Quantum Max Cut on a polyhedron of 8 triangles and 6 quadrilaterals

On 12 qubits, hᵢⱼ = (1 − SWAPᵢⱼ)/2 projects on a singlet. Bound the top eigenvalue λ of Σ hᵢⱼ over the 24 edges 1–2, 1–3, 1–5, 2–3, 2–5, 2–10, 3–4, 3–6, 3–9, 4–5, 4–6, 5–6, 5–11, 6–7, 7–8, 7–9, 7–11, 7–12, 8–9, 8–10, 9–10, 10–11, 10–12, 11–12.

Bounds are rounded outwards (lower ones down, upper ones up). Percentages come from the printed bounds, and the share of λ that the matching achieves is rounded down.

Any state's score bounds λ from below. A maximum cut, {1,2,4,6,8,9,11,12} | {3,5,7,10}, misses 1–2, 4–6, 8–9, 11–12, and scores 20/2 as a product state. Singlets on the matching 1–3, 2–10, 4–6, 5–11, 7–12, 8–9 leave 1/4 on the other edges, and score 6 + 18/4 = 10.5.

From above, a star of d edges has Σh ≤ (d+1)/2, so the positive parts of 2⟨h⟩ − 1 form a fractional matching. Its dual, yᵢ + yⱼ ≥ 1 with y = 1/2 on every vertex, gives λ ≤ (24 + 6)/2 = 15.

Squares of Hermitian operators are nonnegative, and expand by h² = h and {hᵢⱼ, hᵢₖ} = (hᵢⱼ + hᵢₖ − hⱼₖ)/2. Images are under the 8 symmetries generated by (3 5)(8 12)(9 11), (1 4)(2 6)(7 10) and (1 8 4 12)(2 9 6 11)(3 7 5 10).
  (7 − 2(h₁,₃ + h₂,₃ + h₃,₄ + h₃,₆) − 4h₃,₉)² = 49 − 14(h₁,₃ + h₂,₃ + h₃,₄ + h₃,₆) − 24h₃,₉ − 2(h₁,₂ + h₁,₄ + h₁,₆ + h₂,₄ + h₂,₆ + h₄,₆) − 4(h₁,₉ + h₂,₉ + h₄,₉ + h₆,₉), weight 3, 4 images
  (3 − 2(h₁,₂ + h₁,₃ + h₂,₃))² = 9 − 6(h₁,₂ + h₁,₃ + h₂,₃), weight 5, 8 images
The weighted sum is ≥ 0, with constant 4×3×49 + 8×5×9 = 948. Dropping non-edges, each coefficient of −h should reach 72:
  1–2, 4–6, 8–9, 11–12: 2×3×2 + 2×5×6 = 72
  8 edges like 1–3: 3×14 + 5×6 = 72
  8 edges like 2–3: 3×14 + 5×6 = 72
  2–10, 3–9, 5–11, 6–7: 3×24 = 72
So λ ≤ 948/72 < 13.1667.

Diagonalization certifies 11.88864 ≤ λ ≤ 11.88865. Measured from the lower end, the stars are 26% off and these squares 11%. At level k of a hierarchy, a semidefinite program finds the best sum of squares of degree-k polynomials in Paulis or swaps:
  Pauli level 1 (15 moments): λ ≤ 18.0001, 51% off
  swap level 1 (243 moments): λ ≤ 12.2926, 3.4% off
  Pauli level 2 (243 moments, 0.3 s): λ ≤ 12.1070, 1.8% off
  swap level 1 plus products of two edges (1451 moments, 6 s): λ ≤ 11.88950, 0.0072% off

Uncertified ⟨h⟩ at swap level 1 (in brackets, the top eigenstate), for one edge of each symmetry class: 0.45 (0.02) on 1–2, 0.50 (0.60) on 1–3, 0.48 (0.58) on 2–3, 0.65 (0.59) on 2–10.

Total spin 6 scores 0. For each lower total spin S, the top eigenvalue, and its bound from swap level 1 with ⟨hS²⟩ = S(S+1)⟨h⟩ imposed:
  S = 5, irrep [11,1], dimension 12 − 1 = 11: x/2 ≈ 3.866, where x² − 12x + 33 = 0; bound 3.869
  S = 4, irrep [10,2], dimension 66 − 12 = 54: 7.201; bound 7.365
  S = 3, irrep [9,3], dimension 220 − 66 = 154: 9.853; bound 10.041
  S = 2, irrep [8,4], dimension 495 − 220 = 275: 11.889; bound 11.958
  S = 1, irrep [7,5], dimension 792 − 495 = 297: 11.860; bound 12.235
  S = 0, irrep [6,6], dimension 924 − 792 = 132: 11.825; bound 12.198
Only S = 0, 1 and 2 have bounds reaching λ.

By the printed squares alone, the matching achieves 10.5/13.1667 ≥ 79.7% of λ.